The third heavy-hole miniband of a Ge/SiGe superlattice with five layers in 14.2 nm

At zero in-plane momentum, a heavy hole's envelope u(z) has H = −(d/dz) p (d/dz) + V, with p = (38.1/m) meV nm² for a relative mass m. These model layers repeat without end:

layer | material | d (nm) | V (meV) | m
1 | Si0.3Ge0.7 | 0.5 | 210 | 0.22
2 | Ge | 5 | 0 | 0.2
3 | Si0.15Ge0.85 | 1.2 | 100 | 0.21
4 | Si0.3Ge0.7 | 1.5 | 210 | 0.22
5 | Ge | 6 | 0 | 0.2

Enclose miniband 3 for all Bloch vectors, in meV.

All bounds are rounded outwards (lower ones down, upper ones up). Widths, gaps and percentages come from the printed bounds.

A free (Neumann) cut lets u jump, so it can only lower the levels. A hard (Dirichlet) one forces u = 0, and can only raise them. Neither leaves any dependence on the Bloch vector. Cutting all five interfaces leaves boxes with levels V + p(jπ/d)², from j = 0 if free and j = 1 if hard. Here p ≈ 173.18, 190.5, 181.4, 173.18, 190.5 and pπ²/d² ≈ 6837, 75.2, 1243, 760, 52.2. Rounded outwards, the free levels start 0, 0, 52, 75 and the hard ones 53, 76, 209, 301.

Cutting through the middles of layers 1 and 4 leaves two wells.

between layers | lowest free levels ≥ | lowest hard levels ≤
1 and 4 | 21.8, 101.9 | 43.8, 169.4
4 and 1 | 17.3, 83.4, 209.1 | 39.0, 155.9, 350.4

Sorted, these put miniband 3 in [83.4, 155.9] and miniband 4 above 101.9, which doesn't separate them.

Each level is certified by a count. A layer's solution with end values u and w gives ⟨H − E⟩ = a(u² + w²) − 2buw, where q = √(|E − V|/p), a = pq cot qd and b = pq/sin qd (hyperbolic if E < V). Adding these forms gives an exact Schur complement, a cyclic matrix in which neighbouring interfaces couple by −b (the last by +b if u is antiperiodic). So the levels below E number Σ ⌊qd/π⌋, over layers with E > V, plus that matrix's negative pivots (Wittrick–Williams).

By Floquet theory the bottom of miniband 3 is the third periodic level. At E = 92.2, with p and q unrounded in the later columns:

layer | E − V | q | qd | a | b
1 | −117.8 | 0.8247 | 0.412 | 365.78 | 336.74
2 | 92.2 | 0.6957 | 3.478 | 378.41 | −400.95
3 | −7.8 | 0.2073 | 0.249 | 154.30 | 149.64
4 | −117.8 | 0.8247 | 1.237 | 169.10 | 90.53
5 | 92.2 | 0.6957 | 4.174 | 79.12 | −154.35

From the interface before layer 1, the diagonal is 444.90, 744.19, 532.71, 323.40, 248.22 and the corner entry 154.35. These rounded entries have pivots 445, 489, 204, 214, 1.1, of the same signs as the exact ones, so the count is 2 + 0 = 2 and the bottom is above 92.2.

The top of miniband 3 is the third antiperiodic level. At E = 105.8:

layer | E − V | q | qd | a | b
1 | −104.2 | 0.7757 | 0.388 | 363.56 | 337.83
2 | 105.8 | 0.7452 | 3.726 | 214.53 | −257.25
3 | 5.8 | 0.1788 | 0.215 | 148.86 | 152.36
4 | −104.2 | 0.7757 | 1.164 | 163.39 | 93.00
5 | 105.8 | 0.7452 | 4.471 | 34.89 | −146.19

From the interface before layer 1, the diagonal is 398.45, 578.09, 363.39, 312.25, 198.28 and the corner entry −146.19. These rounded entries have pivots 398, 292, 136, 142, −1.5, of the same signs as the exact ones, so the count is 2 + 1 = 3 and the top is below 105.8.

Bisecting on the same count gives the levels for each choice of cut:

cut at | bottom ≥ | top ≤ | excess over the last row's width | time
every interface | 52 | 209 | 1070% | –
every barrier | 83.4 | 155.9 | 440% | 0.4 s
middle of layer 1 only | 89.8 | 132.8 | 220% | 77 ms on average
middle of layer 2 only | 43.8 | 117.9 | 452% | –
middle of layer 3 only | 89.4 | 109.1 | 47% | –
middle of layer 4 only | 91.2 | 107.2 | 19% | –
middle of layer 5 only | 43.2 | 112.8 | 419% | –
no cut | 92.29 | 105.71 | – | 52 ms

The free cut in layer 1 loses about 2.5 at the bottom. Adding γu² just after it and subtracting γu² just before it changes nothing in the uncut crystal, but makes the bound 91.56 at γ = −13, 92.29 at γ = −27 and 89.41 at γ = −53 meV nm. These γ are chosen from the uncut crystal's edge state, as about half, once and twice its p(du/dz)/u ≈ −26.7 there.

With no cut, the bottom is also at most 92.30 and the top at least 105.70, so the width lies in [13.40, 13.42]. Miniband 2 ends in [41.16, 41.17], so the gap below lies in [51.12, 51.14]. Miniband 4 starts in [137.12, 137.13], so the gap above lies in [31.41, 31.43].